He⁺ in a spherical cavity with a screening cloud and a Robin wall: Temple and Lehmann bounds

In atomic units, H = −½∇² − 2/r + 0.75 − 0.0625r² acts in the 3D continuum region r < 2, with ∂ψ/∂r = −2ψ at r = 2. The terms after the first two are the potential of a uniform cloud of charge −1 that fills the ball. Enclose E, the second level with ℓ = 1. Levels are counted within that sector.

Bounds, including intermediate ones, are rounded outwards (lower ones down, upper ones up). Gaps and percentages come from the printed numbers.

If E < ρ ≤ E₃, the third level, then (H − E)(H − ρ) ≥ 0. That gives Temple's E ≥ ⟨H⟩ − variance/(ρ − ⟨H⟩) whenever ⟨H⟩ < ρ. A polynomial with two nodes whose local energy Hψ/ψ is proved to exceed 9.68 shows that E₃ does too. Rounding down, take ρ = 9.6.

Put r = 2x and write the radial function as r f(x). On 0 < x < 1,
  Hf = [−x f″ − 4f′ − (8 − 6x + 2x³)f]/(8x).
The measure is x⁴ dx, and f needs f′(1) = −5f(1). The first three basis functions are
  f₁ = 6 − 5x,  Hf₁ = −(7/2)/x + 19/2 − (15/4)x − (3/2)x² + (5/4)x³
  f₂ = 7x − 6x²,  Hf₂ = −(7/2)/x + 1/2 + (45/4)x − (9/2)x² − (7/4)x³ + (3/2)x⁴
  f₃ = 8x² − 7x³,  Hf₃ = −10 + (31/4)x + 13x² − (21/4)x³ − 2x⁴ + (7/4)x⁵
i, j | ⟨fᵢ, fⱼ⟩ | ⟨fᵢ, Hfⱼ⟩ | ⟨Hfᵢ, Hfⱼ⟩
1, 1 | 27/35 | 1403/2520 | 443/660
1, 2 | 17/28 | 323/630 | 16657/18480
2, 2 | 1/2 | 15259/27720 | 1615/1144
1, 3 | 125/252 | 8609/18480 | 361789/360360
2, 3 | 19/45 | 2021/3696 | 351547/205920
3, 3 | 181/495 | 103891/180180 | 114883/51480

The 2×2 secular equation 132660ε² − 624484ε + 338497 = 0 has roots 0.62504 and 4.0824 (rounded up), so E ≤ 4.0824. Lehmann's vector, which maximizes the Temple bound, is near
  f = 3f₁ − 4f₂ = 18 − 43x + 24x²,
  Hf = (7/2)/x + 53/2 − (225/4)x + (27/2)x² + (43/4)x³ − 6x⁴,
with ⟨H⟩ = 41953/10296 ≈ 4.0747 and variance 2.232. Subtracting 2.232/5.525 ≈ 0.4040 gives E ≥ 3.670.
The 3×3 secular equation ε³ − 14.8081ε² + 48.7687ε − 24.8487 ≈ 0 has roots 0.62210, 3.8733 and 10.313 (rounded up), so E ≤ 3.8733. Lehmann's vector is near
  f = 7f₁ − 14f₂ + 6f₃ = 42 − 133x + 132x² − 42x³,
  Hf = (49/2)/x − 1/2 − (549/4)x + (261/2)x² + (7/4)x³ − 33x⁴ + (21/2)x⁵,
with ⟨H⟩ = 976291/251160 ≈ 3.8871 and variance 0.3586. Subtracting 0.3586/5.713 ≈ 0.0628 gives E ≥ 3.8243.

More polynomials close the gap, which is given relative to Δ = E₃ − E ≈ 5.82:
functions | Ritz upper | Temple with Ritz's vector | Lehmann lower | gap/Δ | seconds
2 | 4.09 | 3.67 | 3.67 | 0.072 | 0.003
3 | 3.874 | 3.823 | 3.825 | 0.0084 | 0.003
4 | 3.8589 | 3.8500 | 3.8561 | 4.8e-4 | 0.005
5 | 3.857412 | 3.857260 | 3.857325 | 1.5e-5 | 0.007
7 | 3.857396219 | 3.857396132 | 3.857396158 | 1.0e-8 | 0.01

At ρ = 9.6, raising the lower bound from 3.825 to 3.857396158 closes 66% of the 3-function gap.

Local-energy bounds on the lowest level at four values of ℓ:
ℓ | lower | upper
0 | −1.2936 | −1.2935
1 | 0.6220 | 0.6221
2 | 1.9446 | 1.9447
3 | 3.4312 | 3.4313
So E lies above the lowest levels of ℓ = 0, 1, 2 and 3.